Exactly solvable pieces for the spin-1 Heisenberg model on the J₁–J₂ honeycomb lattice, J = (−1, 3/4)

Spins 1 sit on the infinite J₁–J₂ honeycomb lattice. Its 2D cell has two sites (A1, A2), and A2(−1,0) is A2 shifted by (−1,0) cells. Each cell's nine bonds form two symmetry classes:
class 1, J₁ = −1: A1–A2, A1–A2(−1,0), A1–A2(0,−1) (first neighbours, making a connected net)
class 2, J₂ = 3/4: A1–A1(1,0), A1–A1(0,1), A1–A1(1,−1), A2–A2(1,0), A2–A2(0,1), A2–A2(1,−1) (second neighbours, making separate nets)
H = Σ J Sᵢ·Sⱼ counts each bond once, with ħ = 1. Bound the ground-state energy per site, e.

Decimal bounds are rounded outwards (lower ones down, upper ones up). Gaps and percentages come from the printed numbers.

Let cₖ be the mean of ⟨S·S⟩ over class k. The classes have 3/2 and 3 bonds per site, so e = −(3/2)c₁ + (9/4)c₂. An operator inequality on a small piece, averaged over its symmetry copies, constrains c₁ and c₂ in any state. Minimizing e under such constraints gives a lower bound. A piece's sites are numbered as listed, and a sum of spins shares its letter with its quantum number.

Single bonds allow −2 ≤ c₁, c₂ ≤ 1, so e ≥ −6, with the optimum c = (1, −2).

Stars.
(a) On the six-arm star {A1, A1(1,0), A1(−1,0), A1(0,1), A1(0,−1), A1(1,−1), A1(−1,1)}, K = S₂+…+S₇ and T = S₁+K give S₁·K = (1/2)T(T+1) − (1/2)K(K+1) − 1, with minimum −7 at (K, T) = (6, 5) (next −6 at (5, 4), then −5 at (4, 3)). Its six bonds of class 2 give 6c₂ ≥ −7, which the last optimum's −12 violates.
By c₁ ≤ 1 and (a), e = (3/2)(−c₁) + (3/8)(6c₂) ≥ −3/2 − 21/8 = −33/8, now at c = (1, −7/6).

Simplices.
(b) On the triangle {A1, A1(1,0), A1(1,−1)}, T = S₁+S₂+S₃ gives S₁·S₂ + S₁·S₃ + S₂·S₃ = (1/2)T(T+1) − 3, with minimum −3 at T = 0 (next −2 at 1, then 0 at 2). Its three bonds of class 2 give 3c₂ ≥ −3, which the last optimum's −7/2 violates.
By c₁ ≤ 1 and (b), e = (3/2)(−c₁) + (3/4)(3c₂) ≥ −3/2 − 9/4 = −15/4, now at c = (1, −1).

Complete multipartite pieces.
(c) On the square {A1, A1(1,0), A1(0,1), A1(1,−1)} (opposite corners first), K = S₁+S₂, L = S₃+S₄ and T = K+L give K·L = (1/2)T(T+1) − (1/2)L(L+1) − (1/2)K(K+1), with minimum −6 at (K, L, T) = (2, 2, 0) (next −5 at (2, 2, 1)). Its four bonds of class 2 give 4c₂ ≥ −6, which the last optimum's −4 satisfies.
They gain nothing, as c = (1, −1) still satisfies all 3 inequalities kept for these pieces. The others are 2c₁ + 4c₂ ≥ −8, from equal weights on the complete bipartite graph of 2 + 3 sites {A1, A1(1,0), A2, A1(0,1), A1(1,−1)}; and 4c₁ + 4c₂ ≥ −10, from equal weights on the complete bipartite graph of 2 + 4 sites {A1, A2, A1(1,0), A1(0,1), A2(−1,0), A2(0,−1)}.

Pieces with weighted inner bonds.
(d) On the tetrahedron {A1, A2, A2(−1,0), A2(0,−1)}, K = S₂+S₃+S₄ and T = S₁+K give −S₁·K + S₂·S₃ + S₂·S₄ + S₃·S₄ = −(1/2)T(T+1) + K(K+1) − 2, with minimum −3 at (K, T) = (0, 1) and (1, 2) (next −2 at (2, 3), then −1 at (1, 1)). Its bonds 1–2, 1–3, 1–4 (class 1) and 2–3, 2–4, 3–4 (class 2), counted with their weights, give −3c₁ + 3c₂ ≥ −3, which the last optimum's −6 violates.
(e) On the three-triangle windmill {A1, A1(1,0), A1(0,1), A1(−1,0), A1(−1,1), A1(0,−1), A1(1,−1)}, K = S₂+S₃, L = S₄+S₅, M = S₆+S₇, N = K+L+M and T = S₁+N give 2S₁·N + S₆·S₇ + S₄·S₅ + S₂·S₃ = T(T+1) − N(N+1) + (1/2)M(M+1) + (1/2)L(L+1) + (1/2)K(K+1) − 8, with minimum −11 at (K, L, M, N, T) = (1, 1, 1, 3, 2), (1, 1, 2, 4, 3), (1, 2, 2, 5, 4) and (2, 2, 2, 6, 5) (next −10), up to swapping like groups of sites. Its nine bonds of class 2, counted with their weights, give 15c₂ ≥ −11, which the last optimum's −15 violates.
By (d) and (e), e = (1/2)(−3c₁ + 3c₂) + (1/20)(15c₂) ≥ −3/2 − 11/20 = −41/20, now at c = (4/15, −11/15).

Trial states give upper bounds.
Point the spins in a plane, with A1 at 0°, A2 at 30°, and turn them by 60° and 210° per cell along the two axes. Then c₁ = (2/3)cos 30° + (1/3)cos 180° and c₂ = (1/3)cos 60° + (2/3)cos 150°, so e ≤ −1.2900.
Put the whole cell up, reversing with each step along the second axis. Then 1 of 3 and 4 of 6 bonds are antiparallel, so c = (1/3, −1/3) and e ≤ −5/4 = −1.25.
On each antiparallel bond of class 2, with i up and j down, now apply exp(−2iθ SˣᵢSʸⱼ), and write s = sin θ, u = cos θ. These gates commute, and a partner of spin S shortens a site's mean spin by u^(2S). Summing 2S over a site's partners gives m = 8. With g = uᵐ⁻¹, a gated bond's ⟨S·S⟩ is multiplied by gᵢgⱼ + s(gᵢ + gⱼ), and any other's by u^(2S) for each partner that its ends don't share:
  c₁ = (1/3)u¹⁶
  c₂ = (1/3)u⁸ − (2/3)u¹⁴ − (4/3)su⁷
At s = 0.12, c ≈ (0.29681, −0.43984) and e ≤ −1.4348.

Each row keeps the pieces above it, except in the last column. Gaps run from the exact fractions above to the −1.4348 of the gated state, relative to its magnitude.
pieces added | inequalities kept for these pieces (the strongest for each left side) | e ≥ | gap | e ≥ from these and single bonds
single bonds | 4 | −6.0000 | 318% | −6.0000
stars | 7 | −4.1250 | 187% | −4.1250
simplices | 3 | −3.7500 | 161% | −3.7500
complete multipartite pieces | 3 | −3.7500 | 161% | −4.8750
pieces with weighted inner bonds | 81 | −2.0500 | 43% | −2.0500
The last column also rests on:
  for complete multipartite pieces, e = (3/2)(−c₁) + (9/16)(4c₂) ≥ −3/2 − 27/8 = −39/8
Of the inequalities kept in all rows together, 87 aren't printed above, as no bound in the table needs them.

So −2.0500 ≤ e ≤ −1.4348. The gated state leaves slack 0.7901 in (d) and 4.4024 in (e). Multiplied by 1/2 and 1/20, that is 64% and 36% of the gap of 0.6152. With e ≤ −1.4348, single bonds and the lettered inequalities force c₁ ≥ −0.144; −0.734 ≤ c₂ ≤ 0.029.

Varying J₂ alone also uses:
  −6c₁ + 3c₂ ≥ −4, from weights 1 (2–3, 2–4, 3–4) and −2 (1–2, 1–3, 1–4) on the tetrahedron {A1, A2, A2(−1,0), A2(0,−1)}
  −9c₁ + 3c₂ ≥ −6, from weights 1 (2–3, 2–4, 3–4) and −3 (1–2, 1–3, 1–4) on the tetrahedron {A1, A2, A2(−1,0), A2(0,−1)}
The bound is then a broken line:
J₂ | optimal c | e ≥
0 to 1/6 | (1, 1) | −3/2 + 3J₂
1/6 to 1/4 | (2/3, 0) | −1
1/4 to 1/2 | (1/3, −2/3) | −1/2 − 2J₂
1/2 to 2 | (4/15, −11/15) | −2/5 − (11/5)J₂
From J₂ = 0 to 1/6 the bound equals the energy of the fully polarized state, which is therefore a ground state there.